16 + 5 unequal charges on the sphere S⁵ with the Coulomb repulsion 1/r

21 classical particles lie on the unit sphere in ℝ⁶: 16 of kind A with charge q = 1 and 5 of kind B with charge q = 2. A pair at chord distance r has the energy qq′ times 1/r. Enclose the lowest total energy E₀.

Bounds are rounded outwards (lower ones down, upper ones up). Unless stated otherwise, gaps come from the printed bounds, and shares of the gap are rounded so that they add up.

With t = x·y = 1 − r²/2, two unit charges have f(t) = 1/(2 − 2t)^(1/2). The zonal polynomials of S⁵ are P₁ = t, P₂ = (6t² − 1)/5, P₃ = (8t³ − 3t)/5, P₄ = (80t⁴ − 48t² + 3)/35, … By the addition theorem, Σ_ij z_i z_j P_k(t_ij) ≥ 0 for any weights z.

First take z = q. Then any h = Σ c_k P_k ≤ f with c₁, c₂, … ≥ 0 gives E₀ ≥ [676c₀ − 36h(1)]/2, as Σq = 26 and Σq² = 36. That is the Delsarte–Yudin problem for M = 169/9 ≈ 18.778 equal particles. If their low multipoles vanished, a particle's partners would have Σ t^j = M⟨t^j⟩ − 1, with the uniform average ⟨t^j⟩, that is −1, 2.1296, −1, 0.1736, … The best h of degree m touches f at the nodes t of their Gauss or Radau rule, with weights w, and proves 18 Σ w f. The table uses the unrounded t and w.
m | t (w) | f(t) | lower bound
1 | −0.056 (17.78) | 0.6880 | 220.16
2 | −1 (2.06), 0.067 (15.72) | 0.5000, 0.7322 | 225.69
3 | −0.588 (5.2), 0.163 (12.58) | 0.5612, 0.7730 | 227.548

A single h touches f at the same t for all pairs, whatever their charges. Instead give pairs of the kinds a and b their own h_ab = c_ab + Σ G_k[a, b] P_k ≤ f. If the matrices G_k are positive semidefinite, each multipole term T_k = ½ Σ_ij q_i q_j G_k[a_i, a_j] P_k(t_ij) is nonnegative, and E is a constant plus Σ_pairs qq′(f − h_ab) + Σ T_k. A certificate of degree 3, checked in interval arithmetic, is
h_AA = 0.75525 + 0.4302 P₁ + 0.258 P₂ + 0.1133 P₃
h_AB = 0.75013 + 0.4045 P₁ + 0.2177 P₂ + 0.0739 P₃
h_BB = 0.74383 + 0.381 P₁ + 0.1837 P₂ + 0.0483 P₃
The G_k pass an exact positivity test, with determinants 0.00029, 1.3×10⁻⁶, 1.1×10⁻⁵. The constant is qq′c_ab for each pair, less ½q² Σ_k G_k[a, a] for each particle:
E₀ ≥ 120 × 0.75525 + 160 × 0.75013 + 40 × 0.74383 − 8 × 0.8015 − 10 × 0.613 = 227.862.

Semidefinite programs give the best certificates. The middle columns are the dual optimum's nearest shell with at least 0.05 partners, as t (partners), and are uncertified.
degree | A around A | A around B | B around B | lower bound | seconds
1 | −0.025 (15) | −0.066 (16) | −0.109 (4) | 220.22 | 0.08
2 | 0.121 (13.37) | 0.049 (13.67) | −0.03 (4) | 225.81 | 0.1
3 | 0.278 (8.61) | 0.117 (13.4) | −0.018 (2.78) | 227.865 | 0.2
4 | 0.278 (8.61) | 0.117 (13.4) | −0.018 (2.78) | 227.865 | 0.2
7 | 0.278 (8.61) | 0.117 (13.4) | −0.018 (2.78) | 227.865 | 0.3
14 | 0.278 (8.61) | 0.117 (13.4) | −0.018 (2.78) | 227.865 | 0.6

The best of 800 numerical descents has its nearest pairs in these ranges (up to four in a row).
pairs | t (partners) | energy of all such pairs
A around A | 0.41 to 0.15 (9.13), 0.03 to −0.06 (1.25), −0.26 (0.25), −0.41 to −0.57 (4.13) | 88.9784
A around B | 0.24 to 0.08 (10), −0.43 to −0.45 (2.4), −0.61 to −0.73 (3.2), −0.83 (0.4) | 110.4868
B around B | 0.03 to −0.02 (4) | 28.6091
So 227.865 ≤ E₀ ≤ 228.075. Relative to the correlation energy (the 20.27 saved over random positions), the gap is 2.6% with a single h of degree 3, and with matrices 39% at degree 1, 11% at 2, 1.0% at 3, 1.0% at 4, 1.0% at 7 and 1.0% at 14.

From unrounded values, the last gap comes from f − h on AA pairs (45%), f − h on AB pairs (27%), T₃ (19%), T₂ (4%) and other terms, each no larger (5% in all). In the degree-14 certificate, the top eigenvectors of G₁, G₂, …, times the charges, weight a B 1.88, 1.69, 1.31 times as much as an A, against the charge ratio 2.